Anticommuting sets for the transverse-field Ising model on a graph of six sites and eight bonds

Each site has a spin ½ with Pauli matrices X, Y, Z, and a string is a product of these. Enclose the lowest eigenvalue E₀ of
  (a) H = −4Z₁Z₂ − 4Z₁Z₃ − 4Z₂Z₃ − 2Z₂Z₄ − Z₃Z₄ − 2Z₄Z₅ − Z₄Z₆ − 4Z₅Z₆ − 3X₁ − 2X₂ − 5X₃ − 3X₄ − 2X₅ − 3X₆
  (b) H = −3Z₁Z₂ − 3Z₁Z₃ − 2Z₂Z₃ − 3Z₂Z₄ − 3Z₃Z₄ − 2Z₄Z₅ − 2Z₄Z₆ − 3Z₅Z₆ − 3X₁ − 3X₂ − 3X₃ − X₄ − 3X₅ − 3X₆

Bounds are rounded outwards (lower ones down, upper ones up). Percentages come from the rounded numbers as printed.

(a) Giving each term its own lowest eigenvalue, E₀ ≥ −40. These terms anticommute:
  Z₁Z₂ with X₁, X₂
  Z₁Z₃ with X₁, X₃
  Z₂Z₃ with X₂, X₃
  Z₂Z₄ with X₂, X₄
  Z₃Z₄ with X₃, X₄
  Z₄Z₅ with X₄, X₅
  Z₄Z₆ with X₄, X₆
  Z₅Z₆ with X₅, X₆
A sum Σ aP of mutually anticommuting strings squares to Σ a², so it is at least −√(Σ a²). Splitting the terms into such groups,
  −3X₁ − 4Z₁Z₂ ≥ −√(9 + 16) = −5
  −2X₂ − 4Z₂Z₃ ≥ −√(4 + 16) = −2√5
  −5X₃ − 4Z₁Z₃ ≥ −√(25 + 16) = −√41
  −3X₄ − 2Z₂Z₄ ≥ −√(9 + 4) = −√13
  −2X₅ − 2Z₄Z₅ ≥ −√(4 + 4) = −2√2
  −3X₆ − 4Z₅Z₆ ≥ −√(9 + 16) = −5
  −Z₃Z₄ − Z₄Z₆ ≥ −2 (term by term)
and E₀ ≥ −12 − 2√2 − 2√5 − √13 − √41 ≥ −29.3093.

Putting a = ⟨P⟩ gives Σ⟨P⟩² ≤ 1 on any such set. These inequalities can be added with weights, even where the sets overlap. The weighted sets
  4 × {Z₁Z₂, X₁}
  4 × {Z₁Z₃, X₃}
  2 × {Z₂Z₃, X₂}
  2 × {Z₂Z₃, X₃}
  2 × {Z₂Z₄, X₄}
  1 × {Z₃Z₄, X₄}
  1 × {Z₄Z₅, X₄}
  1 × {Z₄Z₅, X₅}
  1 × {Z₄Z₆, X₆}
  1 × {Z₅Z₆, X₅}
  3 × {Z₅Z₆, X₆}
add up to 4⟨Z₁Z₂⟩² + 4⟨Z₁Z₃⟩² + 4⟨Z₂Z₃⟩² + 2⟨Z₂Z₄⟩² + ⟨Z₃Z₄⟩² + 2⟨Z₄Z₅⟩² + ⟨Z₄Z₆⟩² + 4⟨Z₅Z₆⟩² + 4⟨X₁⟩² + 2⟨X₂⟩² + 6⟨X₃⟩² + 4⟨X₄⟩² + 2⟨X₅⟩² + 4⟨X₆⟩² ≤ 22. By Cauchy–Schwarz, with each squared coupling divided by its coefficient in that sum,
  ⟨H⟩² ≤ 22·(16/4 + 16/4 + 16/4 + 4/2 + 1 + 4/2 + 1 + 16/4 + 9/4 + 4/2 + 25/6 + 9/4 + 4/2 + 9/4) = 4873/6,
so E₀ ≥ −28.4986.

For an upper bound, take these blocks side by side (unnormalized, with Z = 1 on ↑):
  |↑⟩ + 5|↓⟩ on site 1, with ⟨X₁⟩ = 5/13, ⟨Z₁⟩ = −12/13
  |↑↓⟩ + 2|↓↑⟩ + 7|↓↓⟩ on sites 2 and 3, with ⟨X₂⟩ = 7/27, ⟨Z₂⟩ = −26/27, ⟨X₃⟩ = 14/27, ⟨Z₃⟩ = −23/27, ⟨Z₂Z₃⟩ = 22/27
  |↑⟩ + 4|↓⟩ on site 4, with ⟨X₄⟩ = 8/17, ⟨Z₄⟩ = −15/17
  |↑↑⟩ + |↑↓⟩ + 2|↓↑⟩ + 6|↓↓⟩ on sites 5 and 6, with ⟨X₅⟩ = 8/21, ⟨Z₅⟩ = −19/21, ⟨X₆⟩ = 13/21, ⟨Z₆⟩ = −16/21, ⟨Z₅Z₆⟩ = 16/21
A term's mean is the product of its parts' means in the blocks. This gives ⟨H⟩ = −4·(−12/13)·(−26/27) − 4·(−12/13)·(−23/27) − 4·(22/27) − 2·(−26/27)·(−15/17) − (−23/27)·(−15/17) − 2·(−15/17)·(−19/21) − (−15/17)·(−16/21) − 4·(16/21) − 3·(5/13) − 2·(7/27) − 5·(14/27) − 3·(8/17) − 2·(8/21) − 3·(13/21) ≤ −26.0233.

Hence −28.4986 ≤ E₀ ≤ −26.0233, a gap of 9.5% of the trial energy's depth below the spectrum's mean (at 0). Numerically (uncertified) E₀ ≈ −26.4378, so the lower bound has 83% of the slack. In the numerical ground state the sets have Σ⟨P⟩² ≈ 0.95, 0.90, 0.76, 0.95, 0.90, 0.77, 0.82, 0.78, 0.80, 0.83, 0.95. Equality in the bound would need, among other things, ⟨X₂⟩ ≈ 0.77, ⟨X₅⟩ ≈ 0.77 and ⟨X₃⟩ ≈ 0.64, where that state has 0.35, 0.53 and 0.56.

(b) Term by term, E₀ ≥ −37. Grouping the terms,
  −3X₁ − 3Z₁Z₂ ≥ −√(9 + 9) = −3√2
  −3X₂ − 3Z₂Z₄ ≥ −√(9 + 9) = −3√2
  −3X₃ − 3Z₁Z₃ ≥ −√(9 + 9) = −3√2
  −X₄ − 3Z₃Z₄ ≥ −√(1 + 9) = −√10
  −3X₅ − 2Z₄Z₅ ≥ −√(9 + 4) = −√13
  −3X₆ − 3Z₅Z₆ ≥ −√(9 + 9) = −3√2
  −2Z₂Z₃ − 2Z₄Z₆ ≥ −4 (term by term)
and E₀ ≥ −4 − 12√2 − √10 − √13 ≥ −27.7384.

The weighted sets
  3 × {Z₁Z₂, X₁}
  1 × {Z₁Z₂, X₂}
  2 × {Z₁Z₃, X₁}
  2 × {Z₁Z₃, X₃}
  3 × {Z₂Z₃, X₂}
  2 × {Z₂Z₄, X₂}
  2 × {Z₂Z₄, X₄}
  4 × {Z₃Z₄, X₃}
  3 × {Z₄Z₅, X₅}
  3 × {Z₄Z₆, X₆}
  2 × {Z₅Z₆, X₅}
  2 × {Z₅Z₆, X₆}
add up to 4⟨Z₁Z₂⟩² + 4⟨Z₁Z₃⟩² + 3⟨Z₂Z₃⟩² + 4⟨Z₂Z₄⟩² + 4⟨Z₃Z₄⟩² + 3⟨Z₄Z₅⟩² + 3⟨Z₄Z₆⟩² + 4⟨Z₅Z₆⟩² + 5⟨X₁⟩² + 6⟨X₂⟩² + 6⟨X₃⟩² + 2⟨X₄⟩² + 5⟨X₅⟩² + 5⟨X₆⟩² ≤ 29. By Cauchy–Schwarz,
  ⟨H⟩² ≤ 29·(9/4 + 9/4 + 4/3 + 9/4 + 9/4 + 4/3 + 4/3 + 9/4 + 9/5 + 9/6 + 9/6 + 1/2 + 9/5 + 9/5) = 14007/20,
so E₀ ≥ −26.4642.

For an upper bound, take these blocks side by side:
  |↑↓⟩ + |↓↑⟩ + 5|↓↓⟩ on sites 1 and 2, with ⟨X₁⟩ = ⟨X₂⟩ = 10/27, ⟨Z₁⟩ = ⟨Z₂⟩ = −25/27, ⟨Z₁Z₂⟩ = 23/27
  |↑↓⟩ + 5|↓↓⟩ on sites 3 and 4, with ⟨X₃⟩ = 5/13, ⟨Z₃⟩ = −12/13, ⟨X₄⟩ = 0, ⟨Z₄⟩ = −1, ⟨Z₃Z₄⟩ = 12/13
  |↑↑⟩ + 2|↑↓⟩ + 2|↓↑⟩ + 7|↓↓⟩ on sites 5 and 6, with ⟨X₅⟩ = ⟨X₆⟩ = 16/29, ⟨Z₅⟩ = ⟨Z₆⟩ = −24/29, ⟨Z₅Z₆⟩ = 21/29
This gives ⟨H⟩ = −3·(23/27) − 3·(−25/27)·(−12/13) − 2·(−25/27)·(−12/13) − 3·(−25/27)·(−1) − 3·(12/13) − 2·(−1)·(−24/29) − 2·(−1)·(−24/29) − 3·(21/29) − 3·(10/27) − 3·(10/27) − 3·(5/13) − 3·(16/29) − 3·(16/29) ≤ −24.5452.

Hence −26.4642 ≤ E₀ ≤ −24.5452, a gap of 7.8% of the trial energy's depth below the spectrum's mean (at 0). Numerically E₀ ≈ −24.8290, so the lower bound has 85% of the slack. In the ground state the sets have Σ⟨P⟩² ≈ 0.90, 0.81, 0.90, 0.81, 0.87, 0.97, 0.84, 0.97, 0.96, 0.96, 0.84, 0.84. Equality in the bound would need, among other things, ⟨X₁⟩ ≈ 0.66, ⟨X₂⟩ ≈ 0.55 and ⟨X₃⟩ ≈ 0.55, where that state has 0.51, 0.41 and 0.41.